Relaxation rate of a facilitated spin chain with additive rates

In equilibrium the sites of an infinite chain independently hold 0 or 1, with probabilities 1/5 and 4/5. Site i is redrawn at a rate equal to the number of the sets {i + 1, i + 2}, {i − 1, i + 1, i + 3} and {i − 1, i + 2, i + 3} that hold only 1's. Bound the generator's gap Δ.

All bounds are rounded outwards (lower ones down, upper ones up). The percentage width comes from the printed bounds, as does the percentage after “at least”, which is rounded down.

Minus the generator is H = Σhᵢ, where hᵢ = g(1 − average over site i), and the rate g depends on the context, which is written with a dot for that site. A site with 111 on its right is always mobile, so that string can spread to free any site, and only constants are invariant.

On 2 free sites (in parentheses) between fixed ones, the nonzero blocks of H are
0(00,01,10,11)110: [[4,−4,0,0], [−1,5,0,−4], [0,0,4,−4], [0,−1,−1,2]]/5, characteristic polynomial x(x − 1)(5x² − 10x + 4), eigenvalues 0, (5 − √5)/5, 1, (5 + √5)/5
0(00,01,10,11)111: [[4,−4,0,0], [−1,5,0,−4], [0,0,12,−12], [0,−1,−3,4]]/5, characteristic polynomial x(25x³ − 125x² + 168x − 60), eigenvalues 0, 0.574, 1.36, 3.06
0(01,11)100 (and 3 more with this spectrum): [[4,−4], [−1,1]]/5, eigenvalues 0, 1
0(01,10,11)101 (and 2 more with this spectrum): [[4,0,−4], [0,4,−4], [−1,−1,2]]/5, eigenvalues 0, 4/5, 6/5
1(00,01,10,11)110: [[8,−4,−4,0], [−1,13,0,−12], [−1,0,5,−4], [0,−3,−1,4]]/5, characteristic polynomial x(x − 1)(5x² − 25x + 28), eigenvalues 0, 1, (25 − √65)/10, (25 + √65)/10
1(00,01,10,11)111: [[8,−4,−4,0], [−1,13,0,−12], [−1,0,13,−12], [0,−3,−3,6]]/5, characteristic polynomial x(5x − 13)(5x² − 27x + 30), eigenvalues 0, (27 − √129)/10, 13/5, (27 + √129)/10

On 3 free sites, the slowest blocks of H are
0(000,001,010,011,100,101,110,111)110: [[4,−4,0,0,0,0,0,0], [−1,5,0,−4,0,0,0,0], [0,0,4,−4,0,0,0,0], [0,−1,−1,6,0,0,0,−4], [0,0,0,0,8,−4,−4,0], [0,0,0,0,−1,13,0,−12], [0,0,0,0,−1,0,5,−4], [0,0,0,−1,0,−3,−1,5]]/5, characteristic polynomial x(x − 1)(625x⁶ − 5625x⁵ + 19325x⁴ − 32495x³ + 28014x² − 11604x + 1792), eigenvalues 0, 0.387, 0.630, 1, 1.19, …
0(000,001,010,011,100,101,110,111)111: [[4,−4,0,0,0,0,0,0], [−1,5,0,−4,0,0,0,0], [0,0,12,−12,0,0,0,0], [0,−1,−3,8,0,0,0,−4], [0,0,0,0,8,−4,−4,0], [0,0,0,0,−1,13,0,−12], [0,0,0,0,−1,0,13,−12], [0,0,0,−1,0,−3,−3,7]]/5, eigenvalues 0, 0.401, 0.804, 1.40, 1.59, …
0(001,010,011,101,110,111)101: [[4,0,−4,0,0,0], [0,4,−4,0,0,0], [−1,−1,6,0,0,−4], [0,0,0,4,0,−4], [0,0,0,0,4,−4], [0,0,−1,−1,−1,3]]/5, characteristic polynomial x(5x − 4)²(5x − 6)(5x² − 11x + 4), eigenvalues 0, (11 − √41)/10, 4/5 (×2), 6/5, (11 + √41)/10

A short certificate, checked exactly, is M = 0.06{h₁,h₂} + 0.15{h₂,h₃} + 0.25{h₃,h₄} + 0.54{h₄,h₅} + 0.17{h₁,h₃} + 0.3{h₂,h₄} + 0.53{h₃,h₅} + 0.33{h₁,h₄} + 0.67{h₂,h₅} + {h₁,h₅} + ΣᵢΣ_P aᵢ(P) g(P) Pᵢ ≥ 0, where h = Σg(P) P, with one projector P for each context:
context | g | a₁, a₂, a₃, a₄, a₅ | g − Σa
0·110 | 1 | 0.15, 0.2, 0.23, 0.07, 0.25 | 0.1
0·111 | 1 | 0.05, 0.1, 0.25, 0.25, 0.25 | 0.1
1·011 | 1 | 0.25, 0.48, 0.35, −0.45, 0.27 | 0.1
1·101 | 1 | 0.2, 0.05, 0.15, 0.2, 0.3 | 0.1
1·110 | 1 | 0.05, 0.05, 0.3, 0.2, 0.3 | 0.1
1·111 | 3 | 0.15, 0.4, 0.5, 1, 0.85 | 0.1
The anticommutators have total weight 1 at each distance up to 4, as in H², and farther terms commute and have products ≥ 0. So the translates of M add up to at most H² − 0.1H, and Δ ≥ 0.1.

Upper bounds. A test function Σₓe^(ikx)uₓ gives Δ ≤ f/S, its Dirichlet form over its variance, per site. Below, [w] is 1 where the string w occurs and 0 elsewhere. For u = [000000] at k = 0, f sums probability × rate × |change|² over one direction of each move that contributes: 00000(1→0)11 64/390625 × 1/5 × 1. S is the Fourier sum of the covariances at all distances, and both come from unrounded values. The best few distinct bounds from each length of string, with k the best multiple of π/2 or π/3 for each u:
u | mean | covariance at distance 0, 1, … | k | S | f | Δ ≤
[0] | 1/5 | 4/25 | 0 | 4/25 | 832/3125 | 208/125
[00] | 1/25 | 24/625, 4/625 | 0 | 32/625 | 576/15625 | 18/25
[11] | 16/25 | 144/625, 64/625 | π | 16/625 | 576/15625 | 36/25
[000] | 1/125 | 124/15625, 24/15625, 4/15625 | 0 | 36/3125 | 64/15625 | 16/45
[100] | 4/125 | 484/15625, −16/15625, −16/15625 | π/2 | 516/15625 | 512/15625 | 128/129
[0000] | 1/625 | 0.00160, 0.000317, 24/390625, 4/390625 | 0 | 928/390625 | 64/78125 | 10/29
[00000] | 1/3125 | 0.000320, 0.0000639, 0.0000127, 2.46×10⁻⁶, … | 0 | 0.000479 | 64/390625 | 0.343
[000000] | 1/15625 | 0.0000640, 0.0000128, 2.56×10⁻⁶, 5.08×10⁻⁷, … | 0 | 23424/244140625 | 64/1953125 | 125/366
Optimizing u on 2, 3, 7, 9 sites (2, 4, 64, 256 parameters, 0.4 s) gives Δ ≤ 0.711, 0.339, 0.223, 0.208 at k = 0.

Lower bounds. Let εₘ be the least nonzero level of m consecutive terms with the worst fixed boundary. Terms more than 3 apart commute, so their products are ≥ 0, and ‖h‖ ≤ 3. Squaring the block and adding its translates, as Knabe did, then gives Δ ≥ (mεₘ − 3² × 3)/(m − 3), which no length below makes positive. More flexibly, a semidefinite program makes Σᵢⱼhᵢhⱼ/(m − |i − j|) − γΣhᵢ/m + Y⊗1 − 1⊗Y ≥ 0 on the block, where Y acts on the excited states of m − 1 terms, within each class of strings that they connect. Over all translates Y cancels and only distant products are missing, so H² ≥ γH and Δ ≥ γ.
m | largest matrix | εₘ ≥ | that boundary | unknowns in Y | γ | seconds
4 | 16 | 0.3060 | 0…110 | 185 | 0.133 | 0.2
5 | 32 | 0.2659 | 0…110 | 826 | 0.160 | 0.7
6 | 64 | 0.2432 | 0…110 | 3493 | 0.170 | 12
7 | 128 | 0.2287 | 0…110 | – | not run | 0.1
8 | 256 | 0.2185 | 0…110 | – | not run | 0.3

What mattered at m = 5. Each version of that inequality is limited by a worst block state (uncertified), whose products at distance 0, 1, … add up to about the best γ, in units of its energy. With Y = 0 it has 19, 17, 37, 19, 8% of its energy on successive terms, whereas Y forces equal shares.
version | % of its energy in the leading contexts | products by distance | γ
Y = 0 | 0·111: 59, 1·011: 23, 1·111: 16, 0·110: 2, the rest: <1 | 1.317, 0.057, −0.961, −0.555, 0.014 | none
no products beyond distance 3 | 0·111: 73, 0·110: 13, 1·011: 7, 1·111: 5, the rest: 2 | 1.106, −0.443, −0.468, −0.049 | 0.145
full | 0·111: 76, 0·110: 13, 1·011: 5, 1·111: 4, the rest: 2 | 1.082, −0.499, −0.393, −0.035, 0.005 | 0.160

So 0.170 ≤ Δ ≤ 0.208, a width of 18% of the upper bound. The level ε₈ exceeds Δ by at least 5.0%.